Cutting a 2×4 ladder into fragments: lower bounds in the Hubbard model

The eight sites have one orbital each, and the 10 bonds are 1–2–3–4, 5–6–7–8, 1–5, 2–6, 3–7 and 4–8. The Hamiltonian is H = −t Σ hᵢⱼ + U Σ nᵢ↑nᵢ↓, where hᵢⱼ = Σσ (c†ᵢσ cⱼσ + h.c.) hops along a bond. Here t = 1 and U = 8, so energies are in units of t.

We bound E₀, the lowest energy of this finite lattice model with six electrons, using interacting pieces of at most six sites.

Bounds are rounded outwards (lower ones down, upper ones up), unless marked “about”. Gaps and percentages come from the printed numbers.

From above, the best determinant found, which breaks spin symmetry with |n↑ − n↓| up to 0.75, gives −4.499 and a Lanczos vector of spin 0 over 3136 determinants gives E₀ ≤ −5.750, with a hopping energy of −7.16. For a lower bound, put xᵢ = nᵢ − 1 and qᵢ = xᵢ²/2. Since Σxᵢ = −2, the on-site terms equal 8Σqᵢ − 8, and any multiple μ(Σxᵢ + 2) can be subtracted. If H is cut into pieces, E₀ is at least the sum of their lowest eigenvalues, each taken over all electron numbers N and spins S (Anderson's bound).

Start with the bonds. Each term is shared equally among those of the 10 pieces that contain it. Here μ = −3.6, which leaves a constant of −0.8. Like pieces share a row.

piece | how many | N, S | energy ≥
−h₁₂ + 4q₁ + (8/3)q₂ + 1.8x₁ + 1.2x₂ | 4 | 2, 0 | −0.953
−h₁₅ + 4(q₁ + q₅) + 1.8(x₁ + x₅) | 2 | 2, 0 | −0.829
−h₂₃ + (8/3)(q₂ + q₃) + 1.2(x₂ + x₃) | 4 | 2, 0 | −1.071

So E₀ ≥ −0.8 − 4×0.953 − 2×0.829 − 4×1.071 = −10.554. The pieces' ground states disagree: ⟨q₁⟩ is 0.073 in {1, 5} but 0.094 in {1, 2} (the symmetry-averaged trial state has 0.125). Moving a little of a term to the piece where it contributes the higher energy raises the sum.

The next table tunes the shares, then adds a free-electron piece that spans the whole graph (its minimum is −Σ|one-electron levels|), and then lets overlapping pieces trade terms Sᵢ·Sⱼ, xᵢxⱼ and longer hops that cancel in the sum. Each entry has its own tuned μ. A piece that lies inside a larger one is dropped.

pieces | how many | sites in each | equal | tuned | free piece | trades | gap/hopping energy | seconds
bonds | 10 | 2 | −10.210 | −9.949 | −8.539 | −8.539 | 39% | 0.3
stars (a site and its neighbours) | 8 | 3–4 | −8.189 | −7.626 | −7.624 | −7.379 | 23% | 0.4
connected triples | 16 | 3 | −9.092 | −8.710 | −8.198 | −7.709 | 27% | 0.6
squares | 3 | 4 | −6.909 | −6.866 | −6.866 | −6.803 | 15% | 0.4
connected sets of four | 21 | 4 | −8.264 | −6.617 | −6.617 | −6.529 | 11% | 3.2
fused squares (joined in pairs where they share a bond) | 2 | 6 | −6.113 | −5.846 | −5.846 | −5.846 | 1.3% | 3.0
bonds with all their neighbours | 4 | 6 | −6.935 | −5.846 | −5.846 | −5.846 | 1.3% | 11

For the fused squares, the three steps remove 74%, 0% and 0% of the equal shares' gap. Without the free piece, the tuned bonds do worse than simply dropping U, which gives about −9.71.

Here is a whole certificate on the fused squares, with the shares from the column “tuned” rounded. Here μ = −2.95, which leaves a constant of −2.1. Copies are images under the symmetries of H. A piece's slack is its mean in the symmetry-averaged trial state less its bound.

piece | copies | N, S | energy ≥ | slack
−(h₁₂ + h₁₅ + h₅₆) − 0.5(h₂₃ + h₆₇) − 0.75h₂₆ − 0.25h₃₇ + 8(q₁ + q₅) + 6.5(q₂ + q₆) + 1.5(q₃ + q₇) + 2.95(x₁ + x₅) + 2.4(x₂ + x₆) + 0.55(x₃ + x₇) | 2 | 5, 1/2 | −1.874 | 0.049

So E₀ ≥ −2.1 − 2×1.874 = −5.848. The best entry in the table of all the cuts gives −5.846 ≤ E₀ ≤ −5.750.